Classical spins with compass terms on the 1/5-depleted square lattice, with J₁, J₁′ and K₁′

The infinite 1/5-depleted square lattice consists of the integer points (x, y) with x + 2y not divisible by 5, with metric R² = x² + y². Each site has a classical unit vector S in three dimensions, and each pair of class 1 has the energy J₁ S·S′ and each pair of class 1′ has the energy J₁′ S·S′ + K₁′(n·S)(n·S′). For the separation (x, y) from S to S′, n is the shortest integer vector along (x, y, 0).

class | R² | example | pairs per site
1 | 1 | (1,0) to (2,0) | 1
1′ | 1 | (0,1) to (1,1) | 1/2

Bound the ground-state energy per site, E₀, for (J₁, J₁′, K₁′) = (6, −3, 2), (−3, 3, 2), (6, 1, 1) and (−3, −3, 2).

Decimal bounds are rounded outwards (lower ones down, upper ones up). Gaps come from the printed bounds.

The Luttinger–Tisza method relaxes |S| = 1 on every site to ⟨|S|²⟩ = 1 on average. The energy is then a quadratic form in Fourier modes, so E₀ ≥ min λ(k), where λ is the lowest eigenvalue of Λ = ½ Σ M e^(ik·r), summed over the separations r from one sublattice to another, with M the matrix of a bond S·MS′. Here k·r = ux + vy, and the sublattices are those of (0,1), (0,2), (1,0) and (1,1). The nonzero upper entries are
Λ(1x,2x) = Λ(1y,2y) = Λ(1z,2z) = Λ(3x,4x) = Λ(3y,4y) = Λ(3z,4z) = (1/2)J₁ e^(iv)
Λ(1x,3x) = Λ(1y,3y) = Λ(1z,3z) = Λ(2x,4x) = Λ(2y,4y) = Λ(2z,4z) = (1/2)J₁ e^(−iu)
Λ(1x,4x) = (1/2)J₁′ e^(iu) + (1/2)K₁′ e^(iu)
Λ(1y,4y) = Λ(1z,4z) = (1/2)J₁′ e^(iu)
Λ(2x,3x) = Λ(2z,3z) = (1/2)J₁′ e^(iv)
Λ(2y,3y) = (1/2)J₁′ e^(iv) + (1/2)K₁′ e^(iv)

Symmetric points of the zone, with some exact eigenvalues, are:
k₁ = (0°, 0°): (−J₁′ − K₁′)/2 (×2), −J₁′/2 (×4), (J₁′ − 2J₁)/2, (2J₁ + J₁′)/2, and four more
k₂ = (36°, 72°): (−J₁′ − K₁′)/2, −J₁′/2 (×2), J₁′/2 (×2), (J₁′ + K₁′)/2, and six more
k₃ = (108°, 36°): (−2J₁ − J₁′)/2, (2J₁ − J₁′)/2, J₁′/2 (×4), (J₁′ + K₁′)/2 (×2), and four more

For (6, −3, 2), the largest singular value of M is 6 in class 1 and 3 in class 1′, so term by term E₀ ≥ −6 − (1/2)·3 = −15/2.
In floating point, λ = −15/2, −6.5828, −5.0208 at the symmetric points. The least found is −15/2, at k₁.
Collinear spins with periods (2,−1), (1,2), pointing along [0,0,1] at (1,0), (0,2); [0,0,−1] at (0,1), (1,1), have energies per site, coupling by coupling, of (−6, −3/2, 0) and E = −15/2. So E₀ = −15/2.

For (−3, 3, 2), the largest singular value of M is 3 in class 1 and 5 in class 1′, so term by term E₀ ≥ −3 − (1/2)·5 = −11/2.
Here λ = −5/2, −4.1056, −5.0414 at the symmetric points. The least found is −5.0414, at k₃. A grid of N steps along each reciprocal period misses at most B(2π/N)²/8, where B sums bounds on Λ's second derivatives in those phases. With B = 7/5, the grids N = 8, 64, 8192 (refined only where needed, in interval arithmetic) each have the least λ = −5.04138, and so prove E₀ ≥ −5.15, −5.0431, −5.0414, in 0.1 s.
Coplanar spins, optimized in the 8-site cell with periods (3,1), (−1,3) (directions not listed), have energies (−2.95929, −3/2, −0.58209) and E ≤ −5.0413. So −5.0414 ≤ E₀ ≤ −5.0413. Relative to the size of the upper bound, the gaps were 9.1% (terms) and 0.0020% (Luttinger–Tisza, all from the grid and rounding).

For (6, 1, 1), the largest singular value of M is 6 in class 1 and 2 in class 1′, so term by term E₀ ≥ −6 − (1/2)·2 = −7.
Here λ = −11/2, −6.2967, −6.7552 at the symmetric points. The least found is −6.7552, at k₃. With B = 38/25, the grids N = 8, 64, 8192 each have the least λ = −6.7552, and so prove E₀ ≥ −6.88, −6.7571, −6.7553, in 0.1 s.
Coplanar spins, optimized in the 8-site cell with periods (3,1), (−1,3) (directions not listed), have energies (−5.9948, −1/2, −0.2604) and E ≤ −6.7552. So −6.7553 ≤ E₀ ≤ −6.7552. The gaps were 3.6% (terms) and 0.0015% (Luttinger–Tisza, all from the grid and rounding).

For (−3, −3, 2), the largest singular value of M is 3 in class 1 and 3 in class 1′, so term by term E₀ ≥ −3 − (1/2)·3 = −9/2.
Here λ = −9/2, −3.6623, −2.0414 at the symmetric points. The least found is −9/2, at k₁.
Parallel spins along (0,0,1) have energies (−3, −3/2, 0) and E = −9/2. So E₀ = −9/2.